Exactly solvable pieces for the spin-1/2 Heisenberg model on the diamond-decorated simple cubic lattice, J = (1, 1)

Spins 1/2 sit on the infinite simple cubic lattice with every bond replaced by a bonded pair of sites, each joined to both its ends. Its 3D cell has seven sites (A, B1 to B6), and B1(0,1,0) is B1 shifted by (0,1,0) cells. Each cell's 15 bonds form two symmetry classes:
class 1, J₁ = 1: A–B1, A–B1(0,1,0), A–B2, A–B2(0,1,0), A–B3, A–B3(−1,0,0), A–B4, A–B4(−1,0,0), A–B5, A–B5(0,0,1), A–B6, A–B6(0,0,1) (making a connected net)
class 2, J₂ = 1: B1–B2, B3–B4, B5–B6 (making dimers)
H = Σ J Sᵢ·Sⱼ counts each bond once, with ħ = 1. Bound the ground-state energy per site, e.

Decimal bounds are rounded outwards (lower ones down, upper ones up). Gaps and percentages come from the printed numbers.

Let cₖ be the mean of ⟨S·S⟩ over class k. The classes have 12/7 and 3/7 bonds per site, so e = (12/7)c₁ + (3/7)c₂. An operator inequality on a small piece, averaged over its symmetry copies, constrains c₁ and c₂ in any state. Minimizing e under such constraints gives a lower bound. A piece's sites are numbered as listed, and a sum of spins shares its letter with its quantum number.

Single bonds allow −3/4 ≤ c₁, c₂ ≤ 1/4, so e ≥ −45/28, with the optimum c = (−3/4, −3/4).

Stars.
(a) On the three-arm star {B1, A, B2, A(0,−1,0)}, K = S₂+S₃+S₄ and T = S₁+K give S₁·K = (1/2)T(T+1) − (1/2)K(K+1) − 3/8, with minimum −5/4 at (K, T) = (3/2, 1) (next −3/4 at (1/2, 0), then 1/4 at (1/2, 1)). Its bonds 1–2, 1–4 (class 1) and 1–3 (class 2) give 2c₁ + c₂ ≥ −5/4, which the last optimum's −9/4 violates.
(b) On the twelve-arm star {A, B1, B2, B3, B4, B5, B6, B1(0,1,0), B2(0,1,0), B3(−1,0,0), B4(−1,0,0), B5(0,0,1), B6(0,0,1)}, K = S₂+…+S₁₃ and T = S₁+K give S₁·K = (1/2)T(T+1) − (1/2)K(K+1) − 3/8, with minimum −7/2 at (K, T) = (6, 11/2) (next −3 at (5, 9/2), then −5/2 at (4, 7/2)). Its twelve bonds of class 1 give 12c₁ ≥ −7/2, which the last optimum's −9 violates.
By (a) and (b), e = (3/7)(2c₁ + c₂) + (1/14)(12c₁) ≥ −15/28 − 1/4 = −11/14, now at c = (−7/24, −2/3).

Simplices.
(c) On the triangle {A, B1, B2}, T = S₁+S₂+S₃ gives S₁·S₂ + S₁·S₃ + S₂·S₃ = (1/2)T(T+1) − 9/8, with minimum −3/4 at T = 1/2 (next 3/4 at 3/2). Its bonds 1–2, 1–3 (class 1) and 2–3 (class 2) give 2c₁ + c₂ ≥ −3/4, which the last optimum's −5/4 violates.
By (b) and (c), e = (1/14)(12c₁) + (3/7)(2c₁ + c₂) ≥ −1/4 − 9/28 = −4/7, now at c = (−7/24, −1/6).

Complete multipartite pieces.
(d) On the square {A, A(1,0,0), B3, B4} (opposite corners first), K = S₁+S₂, L = S₃+S₄ and T = K+L give K·L = (1/2)T(T+1) − (1/2)L(L+1) − (1/2)K(K+1), with minimum −2 at (K, L, T) = (1, 1, 0) (next −1 at (1, 1, 1)). Its four bonds of class 1 give 4c₁ ≥ −2, which the last optimum's −7/6 satisfies.
They gain nothing, as c = (−7/24, −1/6) still satisfies the one inequality kept for these pieces.

Pieces with weighted inner bonds.
(e) On the bow tie {A, B1, B2, B3, B4}, K = S₂+S₃, L = S₄+S₅, M = K+L and T = S₁+M give 2S₁·M + S₄·S₅ + S₂·S₃ = T(T+1) − M(M+1) + (1/2)L(L+1) + (1/2)K(K+1) − 9/4, with minimum −5/2 at (K, L, M, T) = (0, 1, 1, 1/2) and (1, 1, 2, 3/2) (next −3/2 at (0, 0, 0, 1/2) and (1, 1, 1, 1/2)), up to swapping like groups of sites. Its bonds 1–2, 1–3, 1–4, 1–5 (class 1) and 2–3, 4–5 (class 2), counted with their weights, give 8c₁ + 2c₂ ≥ −5/2, which the last optimum's −8/3 violates.
By (e), e = (3/14)(8c₁ + 2c₂) ≥ −15/28, now at c = (−1/4, −1/4).

Trial states give upper bounds.
Put B1, B2, B3, B4, B5 and B6 down and A up in every cell. Then 12 of 12 and 0 of 3 bonds are antiparallel, so c = (−1/4, 1/4) and e ≤ −9/28 < −0.3214.
On each antiparallel bond, with i up and j down, now apply exp(−2iθ SˣᵢSʸⱼ), and write s = sin θ, u = cos θ. These gates commute, and a partner of spin S shortens a site's mean spin by u^(2S). Summing 2S over a site's partners gives m = 12 (A) and 2 (B1, B2, B3, B4, B5, B6). With g = uᵐ⁻¹, a gated bond's ⟨S·S⟩ is multiplied by gᵢgⱼ + s(gᵢ + gⱼ), and any other's by u^(2S) for each partner that its ends don't share:
  c₁ = −(1/4)u¹² − (1/4)su − (1/4)su¹¹
  c₂ = 1/4
At s = 0.15, c ≈ (−0.2883, 0.25) and e ≤ −0.3870.
Or isolate the braced square {B5(0,0,1), B6(0,0,1), A, A(0,0,1)} and the bonds {B1, B2}, {B3, B4}, {B5, B6}, {B1(0,0,1), B2(0,0,1)} and {B3(0,0,1), B4(0,0,1)}, repeated by (1,0,0), (0,1,1) and (0,1,−1). Rotation-averaged ground states make all other bonds vanish. On {B5(0,0,1), B6(0,0,1), A, A(0,0,1)}, K = S₃+S₄ and T = S₁+S₂+K give S₁·S₂ + S₁·K + S₂·K = (1/2)T(T+1) − (1/2)K(K+1) − 3/4, with minimum −7/4 at (K, T) = (1, 0). So e ≤ (−7/4 − 5 × 3/4)/14 = −11/28 < −0.3928.

Each row keeps the pieces above it, except in the last column. Gaps run from the exact fractions above to the −11/28 of the product of pieces, relative to its magnitude.
pieces added | inequalities kept for these pieces (the strongest for each left side) | e ≥ | gap | e ≥ from these and single bonds
single bonds | 4 | −1.6072 | 309% | −1.6072
stars | 3 | −0.7858 | 100% | −0.7858
simplices | 1 | −0.5715 | 45% | −0.7500
complete multipartite pieces | 1 | −0.5715 | 45% | −1.1786
pieces with weighted inner bonds | 12 | −0.5358 | 36% | −0.5358
The last column also rests on:
  for simplices, e = (3/7)(−c₂) + (6/7)(2c₁ + c₂) ≥ −3/28 − 9/14 = −3/4
  for complete multipartite pieces, e = (3/7)c₂ + (3/7)(4c₁) ≥ −9/28 − 6/7 = −33/28
Of the inequalities kept in all rows together, twelve aren't printed above, as no bound in the table needs them.

So −0.5358 ≤ e ≤ −0.3928. With e ≤ −11/28, the inequalities above force −0.292 ≤ c₁ ≤ −0.083; c₂ ≥ −0.584.

Varying J₂ alone needs no new inequality. The bound is then a broken line:
J₂ | optimal c | e ≥
0 to 1 | (−7/24, −1/12) | −1/2 − (1/28)J₂
1 to 2 | (−1/4, −1/4) | −3/7 − (3/28)J₂